# Second-order perturbation theory made rigorous with dressed annihilators: one C–N π bond and two lone pairs of formaldehyde beside hydrogen cyanide, 2.10 Å apart

Formaldehyde beside hydrogen cyanide, stacked in parallel 2.10 Å apart (atoms 1 to 4 are the first one's). Bond lengths in Å: C5–N 1.14. We keep 6 electrons in 4 localized RHF/6-31G orbitals, and freeze the other 24. Filled in the mean field: 1 = sp(N), 2 = π(C5–N), 3 = p(O). Empty: 4 = π*(C5–N).

H = Σ h_pq E_pq + ½ Σ (pq|rs) (E_pq E_rs − δ_qr E_ps), where E_pq = a†_p↑ a_q↑ + a†_p↓ a_q↓. It is defined by these rounded integrals, in units of 5 millihartree, with h_pq = h_qp and (pq|rs) = (qp|rs) = (rs|pq). Any others are zero.
h11 = −539, h22 = −476, h33 = −415, h44 = −404, h24 = 60, h34 = −2
(11|11) = 151, (11|22) = 95, (11|33) = 40, (11|44) = 101, (22|22) = 104, (22|33) = 44, (22|44) = 106, (33|33) = 148, (33|44) = 45, (44|44) = 112
(12|12) = 8, (14|14) = 12, (24|24) = 32, (34|34) = 1
(11|23) = −2, (11|24) = −35, (11|34) = 3, (22|24) = −6, (22|34) = 3, (33|24) = 3, (33|34) = −7, (44|24) = −6, (44|34) = 3
(12|14) = −9, (13|14) = 1, (23|24) = 1, (24|34) = −1

Proved bounds are rounded outwards, and the gaps between them come from the printed numbers. Means, estimates and other approximate numbers below are rounded one at a time, so a list of them can miss its exact total in the last digit, and one that shows as zero may just be small.

The aim is to bound the lowest energy E of 6 electrons from below. The plan, which follows Hastings, is to square operators that annihilate the ground state to first order in the repulsion. Write E12 for E_pq with p = 1 and q = 2, n1 = E11, T12 = E12 + E21, a1 = a_1↑ and |A|² = A†A.

## Normal order about the mean field

The mean-field determinant Φ = |2220⟩ has the energy −1757, which is worked out below. Let i and j run over its filled orbitals and a and b over its empty ones, and count holes and excited electrons by x1 = 2 − n1, x2 = 2 − n2, x3 = 2 − n3 and x4 = n4. Then
H = −1757 + F + V + V† + W,
where V = ½ Σ (ia|jb) E_ai E_bj excites two electrons:
V = 6 E41² + 16 E42² − E42E43 + 0.5 E43²
W is the rest of the repulsion, written with operators X_pq (p ≤ q) that give zero on Φ: the de-excitations E_ia, the T_ij and T_ab, and δn_p, which is n_p less its value in Φ. It is Σ (pq|rs) X_pq† X_rs, with a factor ½ on each term in which neither X is a de-excitation. That leaves a one-electron operator F. It is the Fock operator, measured from Φ,
126 x1 + 102 x2 + 99 x3 + 55 x4 − 4 T23 − T24 + T34
less the self-repulsion that W gives to a single hole or excited electron, which is ½ Σ_k (ik|kj) or ½ Σ_c (ac|cb), summed over the orbitals on its own side:
F = 46.5 x1 + 46 x2 + 25 x3 − x4 − 4 T23 − T24 + T34

## A trial state

H is small enough to diagonalize numerically, so we use the ground state and its energy to choose a short trial state, allowing up to seven configurations and 26 determinants in all. For an upper bound, mix these configurations, where |2220⟩ means a†_1↑ a†_1↓ a†_2↑ a†_2↓ a†_3↑ a†_3↓ acting on the vacuum, and so on:
φ1 = |2220⟩
φ2 = |2022⟩
φ3 = |0222⟩
The determinant |2220⟩ has the energy −2·539 − 2·476 − 2·415 + 151 + 104 + 148 + 4·95 + 4·40 + 4·44 − 2·8 = −1757. By the Slater–Condon rules, the lower triangle of ⟨φi|H + 1757|φj⟩ is
φ1: 0
φ2: 32, 170
φ3: 12, 8, 245
Take ψ = 50 φ1 − 9 φ2 − 2 φ3. Then ⟨ψ|H + 1757|ψ⟩ = −16162 and ⟨ψ|ψ⟩ = 2585, so E ≤ −1757 − 16162/2585 ≤ −1763.25.

For comparison, second-order perturbation theory lowers the energy by Σ (ia|jb)(2 (ia|jb) − (ib|ja))/(ε_a + ε_b − ε_i − ε_j). With the diagonal of the Fock matrix as ε, and one term for each set of orbitals, that is 144/362 + 1024/314 + 2/311 + 1/308 ≈ 3.67. It is an estimate, and not a bound in either direction.

## Dropping the rest of the repulsion

W gives zero on Φ, so dropping it costs nothing at first order. But it has to be nonnegative, and the factor ½, or the rounding of the integrals, can spoil that. Here T12² has the coefficient 4, |E14|² has 12 and each of their cross terms −9, whose square is more than the product. Add a little of some |X|², and pay for that out of F, using |E_ia|² ≤ x_i + x_a, δn_p² ≤ 2 x_p, and T_pq² ≤ 2 x_p + 2 x_q for two filled or two empty orbitals. Where W has some to spare, it can give to F instead, because an integer q has q² ≥ ±q. We tune these amounts numerically for the best bound, together with the weights of the squares in the next section.

Since the δn add up to zero, δn4 can be eliminated, and an exact Cholesky factorization of the coefficients then shows that
W + 2.1 δn1² + 2.9 T12² + 1.9 T13² + 0.3|E14|² + 0.1 T23² + 0.7|E34|² − 1.4 δn2² − 7.7 δn3² − 5.4(δn2 + δn4)² ≥ 0.
Use (δn2 + δn4)² ≥ −x2 + x4. The terms after W are at most 14.1 x1 + 10 x2 − 3 x3 − 4.4 x4, which comes out of F.

## Dressing the annihilators

To first order the ground state is (1 − ½ Σ t_iajb E_ai E_bj) Φ, for some amplitudes t. To that order it is annihilated by a_a + θ_a and by a_i† + θ_i, where
θ_a = Σ t_iajb a_i E_bj (summed over i, j, b) and θ_i = −Σ t_iajb a_a† E_bj (summed over a, j, b).
Square each of these with a weight w_p, and add its partner w_p |θ_p†|², and the same for spin down. The squares contain w_p x_p, which comes out of F. Their cross terms add up to exactly V + V† if
t_iajb = (ia|jb)/(w_i + w_a + w_j + w_b).
What remains is the anticommutator w_p (θ†θ + θθ†), in which the partner has cancelled the terms with six fermion operators. To bound it, expand θ = Σ c_m m, where each m is a different product of three operators that create holes or excited electrons. Each m†m + mm† is at most 1. If m and m′ have no factor in common, m† anticommutes with m′. If they share one or two factors, their cross terms are at most ½ |c c′| or |c c′| times the number of holes and excited electrons in the spin orbitals that they don't share.

The constants add up to the second-order formula with w_a in place of ε_a and −w_i in place of ε_i, so the weights should be as large as F allows. Its coefficients of x, after paying for W, are (32.4, 36, 28, 3.4). There are as many holes as excited electrons, so a chemical potential can move any amount from one side to the other. Only the sums w_i + w_a matter, and the tightest limit is about w3 + w4 ≤ 31.4. It can be worth exceeding a limit, but then the leftover one-electron operator goes negative, and that is paid for below. To avoid that, some must also be kept back for the cross terms, and a term b T_pq between two filled or two empty orbitals needs the amounts kept back from them to have a product of about b² or more. We alternate between tuning and adjusting what is kept back for the cross terms, and stop after three adjustments. Tuning the weights numerically, together with the changes to W, gives
w1 = 33, w2 = 33, w3 = 2.5, w4 = 2.5
The second-order formula then gives 144/71 + 1024/71 + 2/40.5 + 1/10 ≈ 16.60.
With Σ for the sum over the two spins, and rounding up,
θ1 = −(12/71) a4†E41
33 Σ (θ1†θ1 + θ1θ1†) ≤ 1.89
θ2 = −(32/71) a4†E42 + (1/40.5) a4†E43
33 Σ (θ2†θ2 + θ2θ2†) ≤ 13.45 + 0.37 x2 + 0.37 x3
θ3 = (1/40.5) a4†E42 − (1/10) a4†E43
2.5 Σ (θ3†θ3 + θ3θ3†) ≤ 0.06 + 0.01 x2 + 0.01 x3
θ4 = (12/71) a1E41 + (32/71) a2E42 − (1/40.5) a2E43 − (1/40.5) a3E42 + (1/10) a3E43
2.5 Σ (θ4†θ4 + θ4θ4†) ≤ 1.22 + 0.26 x1 + 0.39 x2 + 0.24 x3

Subtracting all this leaves the one-electron operator
−0.86 x1 + 2.23 x2 + 24.88 x3 + 0.9 x4 − 4 T23 − T24 + T34
It is zero in Φ. Filling the lowest eigenvectors of its matrix, with their eigenvalues bounded in exact arithmetic, shows that it is never below −0.97. Hence
E ≥ −1757 − 1.89 − 13.45 − 0.06 − 1.22 − 0.97 = −1774.59

The lower bound is at most 11.34 below the upper bound. Evaluating each nonnegative part in ψ shows where that slack lies.

| part | slack |
| --- | --- |
| the squares of the dressed operators | 6.32 |
| their partners | 0.46 |
| the bounds on the anticommutators | 0.15 |
| the dropped W, and the bounds on the terms added to it | 3.24 |
| the leftover one-electron operator | 1.17 |

We also tried keeping part of |E24|² back from W and dressing it too, but that raised the bound by only about 0.78, so we stay with the simpler proof. For such a try we roughly estimate each de-excitation's gain, and take up to four, in the order of their orbitals, from those whose estimates are over 8% of the largest.

## Result

So −1774.59 ≤ E ≤ −1763.25 is proved for this Hamiltonian. The window is 11.34 wide (about 57 millihartree), against the 6.25 by which the upper bound lies below the mean-field determinant. Diagonalizing in floating point gives E ≈ −1763.32, which isn't part of the proof.

# The same method for one B–C σ bond and one C–H σ bond of the molecule CCB(C)C

The molecule C₄H₁₁B (SMILES CCB(C)C, with its heavy atoms numbered from the left). Bond lengths in Å: B–C4 1.58; C4–H12 1.09. We keep 4 electrons in 4 localized RHF/6-31G* orbitals, and freeze the other 36. Filled in the mean field: 1 = σ(C4–H12), 2 = σ(B–C4). Empty: 3 = σ*(C4–H12), 4 = σ*(B–C4).

H = Σ h_pq E_pq + ½ Σ (pq|rs) (E_pq E_rs − δ_qr E_ps), where E_pq = a†_p↑ a_q↑ + a†_p↓ a_q↓. It is defined by these rounded integrals, in units of 10 millihartree, with h_pq = h_qp and (pq|rs) = (qp|rs) = (rs|pq). Any others are zero.
h11 = −212, h22 = −210, h33 = −127, h44 = −112, h12 = −15, h13 = −17, h14 = 5, h23 = −5, h24 = 21, h34 = 3
(11|11) = 67, (11|22) = 41, (11|33) = 63, (11|44) = 39, (22|22) = 67, (22|33) = 42, (22|44) = 59, (33|33) = 63, (33|44) = 40, (44|44) = 57
(12|12) = 2, (13|13) = 15, (14|14) = 2, (23|23) = 2, (24|24) = 13, (34|34) = 2
(11|12) = 2, (11|13) = −1, (11|14) = −1, (11|23) = 3, (11|24) = −9, (11|34) = −1, (22|12) = 2, (22|13) = 10, (22|14) = −2, (22|23) = 1, (22|24) = −4, (33|12) = 2, (33|13) = −1, (33|14) = −1, (33|23) = 2, (33|24) = −10, (44|12) = 1, (44|13) = 9, (44|14) = −2, (44|24) = −2
(12|13) = 1, (12|14) = −1, (12|23) = 2, (12|24) = −1, (12|34) = −1, (13|24) = −4, (14|23) = −1, (14|34) = 1, (23|34) = −2

The aim is to bound the lowest energy E of 4 electrons from below.

## Normal order about the mean field

The mean-field determinant Φ = |2200⟩ has the energy −550, which is worked out below. Let i and j run over its filled orbitals and a and b over its empty ones, and count holes and excited electrons by x1 = 2 − n1, x2 = 2 − n2, x3 = n3 and x4 = n4. Then
H = −550 + F + V + V† + W,
where V = ½ Σ (ia|jb) E_ai E_bj excites two electrons:
V = 7.5 E31² − 4 E31E42 + E41² − E41E32 + E32² + 6.5 E42²
W is the rest of the repulsion, written with operators X_pq (p ≤ q) that give zero on Φ: the de-excitations E_ia, the T_ij and T_ab, and δn_p, which is n_p less its value in Φ. That leaves a one-electron operator F. It is the Fock operator, measured from Φ,
65 x1 + 63 x2 + 66 x3 + 69 x4 − 11 T12 + T14 + T23 + T34
less the self-repulsion that W gives to a single hole or excited electron, which is ½ Σ_k (ik|kj) or ½ Σ_c (ac|cb), summed over the orbitals on its own side:
F = 30.5 x1 + 28.5 x2 + 33.5 x3 + 39.5 x4 − 9 T12 + T14 + T23 + T34

## A trial state

H is small enough to diagonalize numerically, so we use the ground state and its energy to choose a short trial state, allowing up to seven configurations and 26 determinants in all. For an upper bound, mix these configurations, where |2↑↓0⟩ means a†_1↑ a†_1↓ a†_2↑ a†_3↓ acting on the vacuum, and so on:
φ1 = |2200⟩
φ2 = |0220⟩
φ3 = |2002⟩
φ4 = |↑↑↓↓⟩ + |↑↓↑↓⟩ − 2|↑↓↓↑⟩ − 2|↓↑↑↓⟩ + |↓↑↓↑⟩ + |↓↓↑↑⟩
φ5 = |2↑↓0⟩ − |2↓↑0⟩
φ6 = |0022⟩
φ7 = |↑20↓⟩ − |↓20↑⟩
The determinant |2200⟩ has the energy −2·212 − 2·210 + 67 + 67 + 4·41 − 2·2 = −550. By the Slater–Condon rules, the lower triangle of ⟨φi|H + 550|φj⟩ is
φ1: 0
φ2: 15, 170
φ3: 13, 0, 178
φ4: 24, 18, 18, 2220
φ5: 2, −2, 0, −6, 182
φ6: 0, 13, 15, 24, 0, 348
φ7: 2, 0, 2, 6, −2, 0, 198
Take ψ = 100 φ1 − 9 φ2 − 7 φ3 − φ4 − φ5 + φ6 − φ7. Then ⟨ψ|H + 550|ψ⟩ = −25288 and ⟨ψ|ψ⟩ = 10147, so E ≤ −550 − 25288/10147 ≤ −552.49.

For comparison, second-order perturbation theory lowers the energy by Σ (ia|jb)(2 (ia|jb) − (ib|ja))/(ε_a + ε_b − ε_i − ε_j). With the diagonal of the Fock matrix as ε, and one term for each set of orbitals, that is 225/262 + 52/263 + 4/268 + 4/258 + 169/264 ≈ 1.73.

## Dropping the rest of the repulsion

W gives zero on Φ, so dropping it costs nothing at first order. But it has to be nonnegative, and the factor ½, or the rounding of the integrals, can spoil that. Here T12² has the coefficient 1, |E23|² has 2 and each of their cross terms 2, whose square is more than the product. Add a little of some |X|², and pay for that out of F, using |E_ia|² ≤ x_i + x_a, δn_p² ≤ 2 x_p, and T_pq² ≤ 2 x_p + 2 x_q for two filled or two empty orbitals. Where W has some to spare, it can give to F instead, because an integer q has q² ≥ ±q.

Since the δn add up to zero, δn4 can be eliminated, and an exact Cholesky factorization of the coefficients then shows that
W + 0.1 δn3² + 0.9 δn4² + 0.5 T12² + 3.5|E23|² + 0.6 T34² − 1.2 δn1² − 2.5 δn2² ≥ 0.
The terms after W are at most −0.2 x1 + 2 x2 + 4.9 x3 + 3 x4, which comes out of F.

## Dressing the annihilators

The constants add up to the second-order formula with w_a in place of ε_a and −w_i in place of ε_i, so the weights should be as large as F allows. Its coefficients of x, after paying for W, are (30.7, 26.5, 28.6, 36.5). Only the sums w_i + w_a matter, and the tightest limit is about w2 + w3 ≤ 55.1. It can be worth exceeding a limit, but then the leftover one-electron operator goes negative, and that is paid for below. Tuning the weights numerically, together with the changes to W, gives
w1 = 26, w2 = 19, w3 = 19, w4 = 25
The second-order formula then gives 225/90 + 52/89 + 4/102 + 4/76 + 169/88 ≈ 5.10.
With Σ for the sum over the two spins, and rounding up,
θ1 = −(15/90) a3†E31 + (4/89) a3†E42 − (2/102) a4†E41 + (1/89) a4†E32
26 Σ (θ1†θ1 + θ1θ1†) ≤ 1.64 + 0.22 x1 + 0.27 x2 + 0.33 x3 + 0.36 x4
θ2 = (1/89) a3†E41 − (2/76) a3†E32 + (4/89) a4†E31 − (13/88) a4†E42
19 Σ (θ2†θ2 + θ2θ2†) ≤ 0.99 + 0.19 x1 + 0.15 x2 + 0.27 x3 + 0.24 x4
θ3 = (15/90) a1E31 − (4/89) a1E42 − (1/89) a2E41 + (2/76) a2E32
19 Σ (θ3†θ3 + θ3θ3†) ≤ 1.21 + 0.27 x1 + 0.29 x2 + 0.17 x3 + 0.21 x4
θ4 = (2/102) a1E41 − (1/89) a1E32 − (4/89) a2E31 + (13/88) a2E42
25 Σ (θ4†θ4 + θ4θ4†) ≤ 1.28 + 0.32 x1 + 0.29 x2 + 0.24 x3 + 0.19 x4

Subtracting all this leaves the one-electron operator
3.7 x1 + 6.5 x2 + 8.59 x3 + 10.5 x4 − 9 T12 + T14 + T23 + T34
It is zero in Φ. Filling the lowest eigenvectors of its matrix, with their eigenvalues bounded in exact arithmetic, shows that it is never below −0.51. Hence
E ≥ −550 − 1.64 − 0.99 − 1.21 − 1.28 − 0.51 = −555.63

The lower bound is at most 3.14 below the upper bound.

| part | slack |
| --- | --- |
| the squares of the dressed operators | 1.36 |
| their partners | 0.04 |
| the bounds on the anticommutators | 0.08 |
| the dropped W, and the bounds on the terms added to it | 0.81 |
| the leftover one-electron operator | 0.84 |
| rounding of the total and of the rows above | 0.01 |

We also tried keeping parts of |E13|² and |E24|² back from W and dressing them too, but that raised the bound by only about 0.13, so we stay with the simpler proof.

## Result

So −555.63 ≤ E ≤ −552.49 is proved for this Hamiltonian. The window is 3.14 wide (about 31 millihartree), against the 2.49 by which the upper bound lies below the mean-field determinant. Diagonalizing in floating point gives E ≈ −552.54, which isn't part of the proof.

# The same method for one N–H σ bond and two lone pairs of the molecule NNCN=O

The molecule CH₅N₃O (SMILES NNCN=O, with its heavy atoms numbered from the left). Bond lengths in Å: N1–H7 1.01. We keep 6 electrons in 4 delocalized RHF/6-31G orbitals, named by their main parts, and freeze the other 34. Filled in the mean field: 1 = σ(N1–H7), 2 = sp(N2) + sp(N1), 3 = sp(N2) − sp(N1). Empty: 4 = σ*(N1–H7).

H = Σ h_pq E_pq + ½ Σ (pq|rs) (E_pq E_rs − δ_qr E_ps), where E_pq = a†_p↑ a_q↑ + a†_p↓ a_q↓. It is defined by these rounded integrals, in millihartree, with h_pq = h_qp and (pq|rs) = (qp|rs) = (rs|pq). Any others are zero.
h11 = −3242, h22 = −2477, h33 = −2715, h44 = −2116, h12 = 47, h13 = 62, h14 = −363, h23 = 164, h24 = 57, h34 = −33
(11|11) = 743, (11|22) = 355, (11|33) = 503, (11|44) = 664, (22|22) = 580, (22|33) = 420, (22|44) = 329, (33|33) = 580, (33|44) = 458, (44|44) = 665
(12|12) = 30, (13|13) = 53, (14|14) = 156, (23|23) = 118, (24|24) = 17, (34|34) = 30
(11|12) = −67, (11|13) = −14, (11|14) = 72, (11|23) = −101, (11|24) = 8, (11|34) = −20, (22|12) = 34, (22|13) = 15, (22|14) = 40, (22|23) = 104, (22|24) = −21, (22|34) = 8, (33|12) = 8, (33|13) = −53, (33|14) = 108, (33|23) = −86, (33|24) = −25, (33|34) = 24, (44|12) = −69, (44|13) = 8, (44|14) = 16, (44|23) = −93, (44|24) = 16, (44|34) = −14
(12|13) = −20, (12|14) = 13, (12|23) = 25, (12|24) = −5, (13|14) = −33, (13|23) = 30, (13|24) = −1, (13|34) = 11, (14|23) = −34, (14|24) = −40, (14|34) = 26, (23|24) = 1, (23|34) = −11, (24|34) = −18

The aim is to bound the lowest energy E of 6 electrons from below.

## Normal order about the mean field

The mean-field determinant Φ = |2220⟩ has the energy −10255, which is worked out below. Let i and j run over its filled orbitals and a and b over its empty ones, and count holes and excited electrons by x1 = 2 − n1, x2 = 2 − n2, x3 = 2 − n3 and x4 = n4. Then
H = −10255 + F + V + V† + W,
where V = ½ Σ (ia|jb) E_ai E_bj excites two electrons:
V = 78 E41² − 40 E41E42 + 26 E41E43 + 8.5 E42² − 18 E42E43 + 15 E43²
W is the rest of the repulsion, written with operators X_pq (p ≤ q) that give zero on Φ: the de-excitations E_ia, the T_ij and T_ab, and δn_p, which is n_p less its value in Φ. That leaves a one-electron operator F. It is the Fock operator, measured from Φ,
866 x1 + 495 x2 + 460 x3 + 583 x4 − T14 − T34
less the self-repulsion that W gives to a single hole or excited electron, which is ½ Σ_k (ik|kj) or ½ Σ_c (ac|cb), summed over the orbitals on its own side:
F = 453 x1 + 131 x2 + 84.5 x3 + 250.5 x4 − 1.5 T12 − 21 T13 − T14 − T23 − T34

## A trial state

H is small enough to diagonalize numerically, so we use the ground state and its energy to choose a short trial state, allowing up to seven configurations and 26 determinants in all. For an upper bound, mix these configurations, where |↑↓22⟩ means a†_1↑ a†_2↓ a†_3↑ a†_3↓ a†_4↑ a†_4↓ acting on the vacuum, and so on:
φ1 = |2220⟩
φ2 = |0222⟩
φ3 = |↑↓22⟩ − |↓↑22⟩
φ4 = |↑2↓2⟩ − |↓2↑2⟩
φ5 = |2202⟩
φ6 = |2↑↓2⟩ − |2↓↑2⟩
The determinant |2220⟩ has the energy −2·3242 − 2·2477 − 2·2715 + 743 + 580 + 580 + 4·355 + 4·503 + 4·420 − 2·30 − 2·53 − 2·118 = −10255. By the Slater–Condon rules, the lower triangle of ⟨φi|H + 10255|φj⟩ is
φ1: 0
φ2: 156, 1962
φ3: 80, −62, 3528
φ4: −52, 8, 94, 3310
φ5: 30, 53, −60, 86, 1559
φ6: 36, 40, 100, 272, −164, 3594
Take ψ = 100 φ1 − 8 φ2 − 2 φ3 + 2 φ4 − 2 φ5 − φ6. Then ⟨ψ|H + 10255|ψ⟩ = −162018 and ⟨ψ|ψ⟩ = 10086, so E ≤ −10255 − 162018/10086 ≤ −10271.0.

For comparison, second-order perturbation theory lowers the energy by Σ (ia|jb)(2 (ia|jb) − (ib|ja))/(ε_a + ε_b − ε_i − ε_j). With the diagonal of the Fock matrix as ε, and one term for each set of orbitals, that is 24336/2898 + 3200/2527 + 1352/2492 + 289/2156 + 648/2121 + 900/2086 ≈ 11.1.

## Dropping the rest of the repulsion

W gives zero on Φ, so dropping it costs nothing at first order. But it has to be nonnegative, and the factor ½, or the rounding of the integrals, can spoil that. Add a little of some |X|², and pay for that out of F, using |E_ia|² ≤ x_i + x_a, δn_p² ≤ 2 x_p, and T_pq² ≤ 2 x_p + 2 x_q for two filled or two empty orbitals. Where W has some to spare, it can give to F instead, because an integer q has q² ≥ ±q.

Since the δn add up to zero, δn4 can be eliminated, and an exact Cholesky factorization of the coefficients then shows that
W + 6 δn1² + T12² + 2 T13² + 11|E24|² + 16|E34|² − 2 δn2² − 13 δn4² ≥ 0.
The terms after W are at most 18 x1 + 11 x2 + 20 x3 + 14 x4, which comes out of F.

## Dressing the annihilators

The constants add up to the second-order formula with w_a in place of ε_a and −w_i in place of ε_i, so the weights should be as large as F allows. Its coefficients of x, after paying for W, are (435, 120, 64.5, 236.5). Only the sums w_i + w_a matter, and the tightest limit is about w3 + w4 ≤ 301. It can be worth exceeding a limit, but then the leftover one-electron operator goes negative, and that is paid for below. Tuning the weights numerically, together with the changes to W, gives
w1 = 505, w2 = 211, w3 = 133, w4 = 133
The second-order formula then gives 24336/1276 + 3200/982 + 1352/904 + 289/688 + 648/610 + 900/532 ≈ 27.0.
With Σ for the sum over the two spins, and rounding up,
θ1 = −(156/1276) a4†E41 + (40/982) a4†E42 − (26/904) a4†E43
505 Σ (θ1†θ1 + θ1θ1†) ≤ 17.7 + 4.3 x1 + 3.2 x2 + 2.4 x3
θ2 = (40/982) a4†E41 − (17/688) a4†E42 + (18/610) a4†E43
211 Σ (θ2†θ2 + θ2θ2†) ≤ 1.4 + 0.5 x1 + 0.4 x2 + 0.5 x3
θ3 = −(26/904) a4†E41 + (18/610) a4†E42 − (30/532) a4†E43
133 Σ (θ3†θ3 + θ3θ3†) ≤ 1.3 + 0.4 x1 + 0.4 x2 + 0.5 x3
θ4 = (156/1276) a1E41 − (40/982) a1E42 + (26/904) a1E43 − (40/982) a2E41 + (17/688) a2E42 − (18/610) a2E43 + (26/904) a3E41 − (18/610) a3E42 + (30/532) a3E43
133 Σ (θ4†θ4 + θ4θ4†) ≤ 6.8 + 7.1 x1 + 5.3 x2 + 5.7 x3

Subtracting all this leaves the one-electron operator
−82.3 x1 − 100.3 x2 − 77.6 x3 + 103.5 x4 − 1.5 T12 − 21 T13 − T14 − T23 − T34
It is zero in Φ. Filling the lowest eigenvectors of its matrix, with their eigenvalues bounded in exact arithmetic, shows that it is never below −0.1. Hence
E ≥ −10255 − 17.7 − 1.4 − 1.3 − 6.8 − 0.1 = −10282.3

The lower bound is at most 11.3 below the upper bound.

| part | slack |
| --- | --- |
| the squares of the dressed operators | 4.8 |
| their partners | 0.2 |
| the bounds on the anticommutators | 0.4 |
| the dropped W, and the bounds on the terms added to it | 5.2 |
| the leftover one-electron operator | 0.6 |
| rounding of the total and of the rows above | 0.1 |

We also tried keeping part of |E14|² back from W and dressing it too, but tuning showed that little or nothing is worth keeping, so we stay with the simpler proof.

## Result

So −10282.3 ≤ E ≤ −10271.0 is proved for this Hamiltonian. The window is 11.3 millihartree wide, against the 16 by which the upper bound lies below the mean-field determinant. Diagonalizing in floating point gives E ≈ −10271.4, which isn't part of the proof.